Three electrons on a ring with a barrier

Three electrons (ħ = m = 1) move in the continuum on a ring of circumference 8, with −4 ≤ x ≤ 4, in the potential v(x) = 0.5χ[−0.25, 0.25], where χ is 1 on its interval and 0 elsewhere. They have the softened Coulomb repulsion w(r) = 2/√(r² + 1) along the chord r = (8/π)|sin(πΔx/8)|. E is the lowest doublet without flux. What does a flux Φ of half a quantum do?

Bounds, including those on w and one-electron levels, are rounded outwards (lower ones down, upper ones up). Tabulated gaps come from the printed numbers.

The lowest one-electron levels are:
Φ | orbital | free wavenumber | energy to first order in v | certified at least
0 | 1 | 0 | 0 + 0.031 | 0.023
0 | 2, 3 | ±(1/4)π | 0.308 + 0.031 ± 0.030 | 0.309, 0.368
0 | 4, 5 | ±(1/2)π | 1.234 + 0.031 ± 0.028 | 1.236, 1.294
½ | 1, 2 | ±(1/8)π | 0.077 + 0.031 ± 0.031 | 0.077, 0.130
½ | 3, 4 | ±(3/8)π | 0.694 + 0.031 ± 0.029 | 0.695, 0.754
Dropping w gives E ≥ 2 × 0.023 + 0.309 = 0.355, and w ≥ w(8/π) ≥ 0.731 for each of three pairs raises that to 2.548.

A preliminary trial state gives E ≤ 3.35. Bazley's inequality w ≥ P[P(w + c)⁻¹P]⁻¹P − c holds for any projection P and shift c > 0. If P keeps the orbital products with energy under the cutoff 3.35 + 3c, all others stay at or above 3.35, and a finite matrix gives the bound. Projected singly, the pairs in the orbitals (1,1,2), even or odd under exchange, would trade means for harmonic means:
pair | number | ⟨w⟩ | 1/⟨1/(w + 0.5)⟩ − 0.5
(1,1) even | 1 | 1.151 | 1.061
(1,2) odd | 1.5 | 1.140 − 0.279 ≈ 0.861 | 0.841
(1,2) even | 0.5 | 1.140 + 0.279 ≈ 1.419 | 1.335
First order is about 0.355 + 1.151 + 1.5 × 0.861 + 0.5 × 1.419 ≈ 3.507. The cutoff 4.85 keeps 82 doublets and gives 3.346. The best trial state's main configurations in the first eight orbitals have these uncertified weights.
orbitals | energy | in that matrix's lowest state | in the best trial state
(1,1,2) | 2 × 0.023 + 0.309 = 0.355 | 0.8670 | 0.8666
(2,3,3) | 0.309 + 2 × 0.368 = 1.045 | 0.0699 | 0.0699
(1,2,5) | 0.023 + 0.309 + 1.294 = 1.626 | 0.0196 | 0.0197
(1,3,4) | 0.023 + 0.368 + 1.236 = 1.627 | 0.0195 | 0.0196
(1,2,3) | 0.023 + 0.309 + 0.368 = 0.700 | 0.0172 | 0.0172
(1,1,4) | 2 × 0.023 + 1.236 = 1.282 | 0.0019 | 0.0019
(3,4,5) | 0.368 + 1.236 + 1.294 = 2.898 | 0.0014 | 0.0015
all others | – | 0.0035 | 0.0036

Rayleigh–Ritz gives upper bounds, and gaps are relative to w's effect, 2.99.
c | cutoff | states | lower | upper | gap | time
0.5 | 4.85 | 82 | 3.34626 | 3.34693 | 0.022% | 30 ms
2 | 9.35 | 236 | 3.346695 | 3.346753 | 0.0019% | 50 ms
5 | 18.35 | 640 | 3.3467309 | 3.3467375 | 0.00022% | 0.19 s
So 3.3467309 ≤ E ≤ 3.3467375. Even without w, the enclosures of the orbital energies would leave a gap of 2.8×10⁻⁶. The trial state has ⟨Σw⟩ ≈ 2.87 and largest natural occupations 1.802, 0.978, 0.174, 0.024.

The same method encloses the other states.
state | bound without w | main orbitals and weight | lower | upper | minus E
lowest quartet at Φ = 0 | 0.700 | (1,2,3), 99% | 3.4437182 | 3.4437242 | [0.0969807, 0.0969933]
lowest doublet at Φ = ½ | 0.284 | (1,1,2), 86% | 3.2783053 | 3.2783124 | [−0.0684322, −0.0684185]
lowest quartet at Φ = ½ | 0.902 | (1,2,3), 99% | 3.6405545 | 3.6405586 | [0.2938170, 0.2938277]
The flux lowers the ground state by between 0.0684185 and 0.0684322. The ground state is a doublet at both fluxes.

Other repulsions give:
w | ground state at Φ = 0 | at Φ = ½ | shift
0.2/√(r² + 1) | doublet [0.66984, 0.66985] | doublet [0.59897, 0.59898] | [−0.07088, −0.07086]
0.5/√(r² + 1) | doublet [1.13197, 1.13198] | doublet [1.06245, 1.06246] | [−0.06953, −0.06951]
1/√(r² + 1) | doublet [1.88585, 1.88587] | doublet [1.81752, 1.81754] | [−0.06835, −0.06831]
3/√(r² + 1) | doublet [4.76287, 4.76288] | doublet [4.69325, 4.69327] | [−0.06963, −0.06960]